Onsager's bound for 16 ions in a round harmonic trap

16 classical point ions move in three dimensions, each of charge q = 1. A pair at distance r has the energy qq′/r, and the trap gives each particle ρ²/2, where ρ is its distance from the centre. A charge 2 of the same sign is fixed at the centre. Enclose the lowest energy E₀.

Bounds are rounded outwards (lower ones down, upper ones up). Gaps come from the printed bounds.

Onsager's idea is to smear each charge over a ball of radius a. By Newton's theorem that can only lower the repulsions, and it adds the self-energy 3q²/(5a). The result is a charged fluid, whose energy is convex in its density, so it can't lie below the fluid's equilibrium.

The fluid. A layer that encloses the charge y balances at ρ³ = y, and adds (3/2)(y²)^(1/3) per unit charge, whose integral is 0.9(y⁵)^(1/3). Here y runs from 2 to 18, so ρ runs from 1.2599 to 2.6207 and the energy is 108.4089.

Smearing also raises a particle's trap energy by (3/10)qa². The two costs are least at a³ = q, when the ball has the fluid's density, and then total 0.9q²/a. So a = 1, and with the unrounded a each particle costs 0.9. Subtracting 14.4000 gives E₀ ≥ 94.008.

The best of 300 numerical descents gives 94.008 ≤ E₀ ≤ 94.450. Its particles lie at these ρ:
fluid | crystal | 2a | median distance to the nearest particle
1.26–2.62 | 16 at 1.97–1.99 | 2.00 | 1.65

Overlapping balls account for 3.3% of the gap (uncertified, from unrounded values): 30 pairs within 2.00, the closest at 1.65. The rest is the smeared crystal's energy above the fluid's. Relative to the correlation energy, 13.96, by which the crystal undercuts the 108.4089 of the fluid, the gap is 3.2%. Other shapes, each at its best size, do no better:
smearing | lower bound | gap
hollow spheres | 93.28 | 8.4%
Gaussian clouds | 93.520 | 6.7%

By the virial theorem the trap holds a third of E₀, so in any ground state its energy is between 31.336 and 31.484, and the root-mean-square ρ between 1.9791 and 1.9839.